The third gap of the optical superlattice −5 cos 2x + 6 cos 6x + 6 cos 10x

An atom on the infinite line has H = −d²/dx² + V with V = −5 cos 2x + 6 cos 6x + 6 cos 10x, of period π, in recoil units. Bound the gap between bands 3 and 4.

Bounds are rounded outwards (lower ones down, upper ones up). Percentages, and bounds on the gap for this V, come from the printed numbers.

V is even, so by Floquet theory gap n lies between the levels aₙ and bₙ that grow out of cos nx and sin nx. Here they are a₃ and b₃, of antiperiod π. Subdividing the period proves V ≥ v = −12.5, against −17 from the amplitudes alone.

a₃ is the second level among cos x, cos 3x, cos 5x, …, where
V cos x = −2.5 cos x − 2.5 cos 3x + 3 cos 5x + 3 cos 7x + 3 cos 9x + 3 cos 11x
V cos 3x = −2.5 cos x + 3 cos 3x − 2.5 cos 5x + 3 cos 7x + 3 cos 9x + 3 cos 13x
V cos 5x = 3 cos x − 2.5 cos 3x + 3 cos 5x − 2.5 cos 7x + 3 cos 11x + 3 cos 15x
V cos 7x = 3 cos x + 3 cos 3x − 2.5 cos 5x − 2.5 cos 9x + 3 cos 13x + 3 cos 17x
Twice the mean of f(H − E)g, for f and g up to cos 7x, is the matrix

  [−1.5 − E, −2.5, 3, 3]
  [−2.5, 12 − E, −2.5, 3]
  [3, −2.5, 28 − E, −2.5]
  [3, 3, −2.5, 49 − E]

At E = 11.8 its pivots in Gaussian elimination (exact in sign) are −13.3, 0.670, 2.86 and −1.30. As two are negative, min–max gives a₃ < 11.8. On the omitted waves H − E ≥ q² + v − E, where q ≥ 9 is the wave number. So the Schur complement is at least the matrix minus Σ uuᵀ/(q² + v − E), with u each wave's column of couplings. For the lower bound take E = 11.62:

omitted | u | denominator
cos 9x | (3, 3, 0, −2.5) | 81 − 12.5 − 11.62 = 56.88
cos 11x | (3, 0, 3, 0) | 121 − 12.5 − 11.62 = 96.88
cos 13x | (0, 3, 0, 3) | 169 − 12.5 − 11.62 = 144.88
cos 15x | (0, 0, 3, 0) | 225 − 12.5 − 11.62 = 200.88
cos 17x | (0, 0, 0, 3) | 289 − 12.5 − 11.62 = 264.88

The entries that change are
(1, 1): −13.12 − 9/56.88 − 9/96.88 ≈ −13.37113
(1, 2): −2.5 − 9/56.88 ≈ −2.65823
(1, 3): 3 − 9/96.88 ≈ 2.90710
(1, 4): 3 + 7.5/56.88 ≈ 3.13186
(2, 2): 0.38 − 9/56.88 − 9/144.88 ≈ 0.15965
(2, 4): 3 + 7.5/56.88 − 9/144.88 ≈ 3.06974
(3, 3): 16.38 − 9/96.88 − 9/200.88 ≈ 16.24230
(4, 4): 37.38 − 6.25/56.88 − 9/144.88 − 9/264.88 ≈ 37.17402

The pivots become −13.4, 0.688, 3.11 and 2.39. As only one is negative, a₃ ≥ 11.62.

b₃ is the second level among sin x, sin 3x, sin 5x, …, where
V sin x = 2.5 sin x − 2.5 sin 3x − 3 sin 5x + 3 sin 7x − 3 sin 9x + 3 sin 11x
V sin 3x = −2.5 sin x − 3 sin 3x − 2.5 sin 5x − 3 sin 7x + 3 sin 9x + 3 sin 13x
V sin 5x = −3 sin x − 2.5 sin 3x − 3 sin 5x − 2.5 sin 7x + 3 sin 11x + 3 sin 15x
V sin 7x = 3 sin x − 3 sin 3x − 2.5 sin 5x − 2.5 sin 9x + 3 sin 13x + 3 sin 17x
Up to sin 7x the matrix is

  [3.5 − E, −2.5, −3, 3]
  [−2.5, 6 − E, −2.5, −3]
  [−3, −2.5, 22 − E, −2.5]
  [3, −3, −2.5, 49 − E]

At E = 7.1 its pivots are −3.60, 0.636, 17.1 and −0.273. As two are negative, b₃ < 7.1. For the lower bound take E = 6.78:

omitted | u | denominator
sin 9x | (−3, 3, 0, −2.5) | 81 − 12.5 − 6.78 = 61.72
sin 11x | (3, 0, 3, 0) | 121 − 12.5 − 6.78 = 101.72
sin 13x | (0, 3, 0, 3) | 169 − 12.5 − 6.78 = 149.72
sin 15x | (0, 0, 3, 0) | 225 − 12.5 − 6.78 = 205.72
sin 17x | (0, 0, 0, 3) | 289 − 12.5 − 6.78 = 269.72

The entries that change are
(1, 1): −3.28 − 9/61.72 − 9/101.72 ≈ −3.51430
(1, 2): −2.5 + 9/61.72 ≈ −2.35418
(1, 3): −3 − 9/101.72 ≈ −3.08848
(1, 4): 3 − 7.5/61.72 ≈ 2.87848
(2, 2): −0.78 − 9/61.72 − 9/149.72 ≈ −0.98593
(2, 4): −3 + 7.5/61.72 − 9/149.72 ≈ −2.93860
(3, 3): 15.22 − 9/101.72 − 9/205.72 ≈ 15.08777
(4, 4): 42.22 − 6.25/61.72 − 9/149.72 − 9/269.72 ≈ 42.02526

The pivots become −3.51, 0.591, 17.5 and 0.103. As only one is negative, b₃ ≥ 6.78.

So 4.52 ≤ a₃ − b₃ ≤ 5.02. With other numbers of waves in each sector:

waves | b₃ | a₃ | uncertainty/gap | time
2 | [6.58, 7.55] | [9.4, 12.5] | 84% | 3 ms
3 | [6.58, 7.53] | [11.58, 11.91] | 27% | 2 ms
4 | [6.78, 7.10] | [11.62, 11.80] | 10% | 3 ms
5 | [6.825, 6.896] | [11.648, 11.702] | 2.6% | 2 ms
6 | [6.827, 6.881] | [11.648, 11.702] | 2.2% | 2 ms
7 | [6.83189, 6.83244] | [11.6521, 11.6534] | 0.038% | 10 ms
8 | [6.83189, 6.83244] | [11.65220, 11.65239] | 0.015% | 3 ms
9 | [6.83191, 6.83205] | [11.652203, 11.652289] | 0.0047% | 3 ms
10 | [6.8319221, 6.8319306] | [11.6522063, 11.6522119] | 0.00029% | 7 ms

The gap therefore lies in [4.8202757, 4.8202898].

Perturbatively, a₃ − b₃ is about twice the amplitude for scattering from wave number −3 to 3. Keeping only forward steps:
−3 → −1 → 1 → 3: (−2.5)×(−2.5)×(−2.5)/(8×8) ≈ −0.244
−3 → 3: 3
Twice their sum is about 5.51, which is 1.14 times the true value.

Changing one amplitude:

amplitude of cos 10x | a₃ − b₃
−6 | [3.60, 3.61]
0 | [4.26, 4.27]
3 | [4.55, 4.56]
6 | [4.82, 4.83]
12 | [5.26, 5.27]
18 | [5.60, 5.61]